Gap at charge neutrality of a Dirac cone in a centred rectangular superlattice with plane group cm

In the infinite plane, H = σ·p + U + mσz with p = −i∇ and

U = 0.8 C₁
m = 0.1 + 0.3 C₂
C₁ = cos x sin y
C₂ = sin 2y

The coordinates are the phases of the reciprocal basis vectors b₁ and b₂, the second anticlockwise of the first, and energies are in units of ħ|b₁| times the cone's velocity. Reciprocal vectors G = (h, j) have integer entries with h + j even, and |G|² = h² + 0.5j². Number the bands in order as …, −1, 1, …, continuing from the bare cones. Bound Δ = min E₁(k) − max E₋₁(k).

Bounds, including those on ‖W‖ and |k| below, are rounded outwards (lower ones down, upper ones up). Percentages and bounds on Δ come from the printed numbers.

Subdivision bounds the two entries of W = U + mσz: −0.86 ≤ 0.1 + 0.8 C₁ + 0.3 C₂ ≤ 1.06 and −1.06 ≤ −0.1 + 0.8 C₁ − 0.3 C₂ ≤ 0.86. So ‖W‖ ≤ 1.06.

H has no lowest level, so a truncated matrix A gives no bound by itself. In the window |E| < 0.62, and for |k| ≤ 0.750, an omitted wave keeps a margin d = |G| − 0.750 − 1.06 − 0.62. If every d is positive, the omitted block of H − E has an inverse between ±1/d, even while W is being switched on. So by the Schur complement, with N states kept, bands −1 and 1 lie between levels N/2 and N/2 + 1 of A − R and the same levels of A + R, where R = Σ W|p⟩⟨p|W/d over the omitted states. A bound counts only if it falls inside the window. Where a coarse search puts the edges:

states | least d | E₋₁ at (0, 0), in A | certified | E₁ at (0, 0), in A | certified
18 | (√5.5 − 0.750) − 1.68 ≈ −0.08 | −0.0753 | no bound | 0.0753 | no bound
46 | (√12 − 0.750) − 1.68 ≈ 1.03 | −0.07480 | [−0.07488, −0.07472] | 0.07480 | [0.07472, 0.07488]
86 | (√21.5 − 0.750) − 1.68 ≈ 2.21 | −0.07479 | [−0.07480, −0.07479] | 0.07479 | [0.07479, 0.07480]

In A, E₋₁ is too low with 18 states, and E₁ is too high with 18 states. The lattice's symmetries, with the spin turned to match and time reversed for each reflection, leave 1/2 of the zone, a quadrilateral with corners (3/4, 0), (1/4, 1), (−1/4, 1) and (−3/4, 0).

k | bare cones | E₋₁ | E₁
(0, 0) | 0, 0 | [−0.075, −0.074] | [0.074, 0.075]
(1/2, 1/2) | −0.61, 0.61 | [−0.504, −0.503] | [0.503, 0.504]
(0, 1) | −0.71, 0.71 | [−0.459, −0.458] | [0.458, 0.459]
(3/4, 0) | −0.75, 0.75 | [−0.524, −0.523] | [0.475, 0.476]
(1/4, 1) | −0.75, 0.75 | [−0.476, −0.475] | [0.523, 0.524]

A is affine in k. On a triangle, the top Ritz value of A + R in the centre's states up to band −1 is convex, and so greatest at a corner. Six triangles give E₋₁ ≤ −0.012:

corners | top Ritz value there
(−3/8, 0), (−1/2, 1/2), (−3/4, 0) | −0.332, −0.465, −0.447
(−1/8, 1/2), (−1/4, 1), (−1/2, 1/2) | −0.300, −0.509, −0.476
(0, 0), (−1/2, 1/2), (−3/8, 0) | −0.014, −0.480, −0.321
(0, 0), (−1/8, 1/2), (−1/2, 1/2) | −0.012, −0.288, −0.485
(3/4, 0), (−1/4, 1), (0, 0) | −0.356, −0.213, −0.015
(3/4, 0), (1/4, 1), (−1/4, 1) | −0.291, −0.450, −0.274

For E₁, add to A − R a large multiple of the projector on the centre's states up to band −1. By its rank, the least eigenvalue is still at most the level that bounds E₁. That is concave, and so least at a corner. Six triangles give E₁ ≥ 0.012:

corners | least eigenvalue there
(−3/8, 0), (−1/2, 1/2), (−3/4, 0) | 0.340, 0.473, 0.498
(−1/8, 1/2), (−1/4, 1), (−1/2, 1/2) | 0.298, 0.445, 0.468
(0, 0), (−1/2, 1/2), (−3/8, 0) | 0.014, 0.481, 0.328
(0, 0), (−1/8, 1/2), (−1/2, 1/2) | 0.012, 0.284, 0.485
(3/4, 0), (−1/4, 1), (0, 0) | 0.292, 0.210, 0.014
(3/4, 0), (1/4, 1), (−1/4, 1) | 0.235, 0.512, 0.256

Conversely, E₋₁ ≥ −0.0747933 at about (−0.0002, 0) and E₁ ≤ 0.0747933 at about (0.0002, 0), both found by the bisection below, so Δ ≤ 0.1495866. The slack is the distance to that, as a share of its size. Now bisect the worst cell repeatedly, each half keeping its parent's bound if that is better.

triangles | max E₋₁ ≤ | min E₁ ≥ | Δ ≥ | slack | time
6 + 6 | −0.012 | 0.012 | 0.024 | 84% | 0.2 s
24 + 24 | −0.053 | 0.053 | 0.106 | 29% | 0.96 s
100 + 100 | −0.0747928 | 0.0747928 | 0.1495856 | 0.00067% | 3.9 s

So 0.1495856 ≤ Δ ≤ 0.1495866. Discarding the cells whose bounds rule them out puts the maximum within 0.001 of (0, 0) and the minimum within 0.002 of (0, 0), up to symmetry.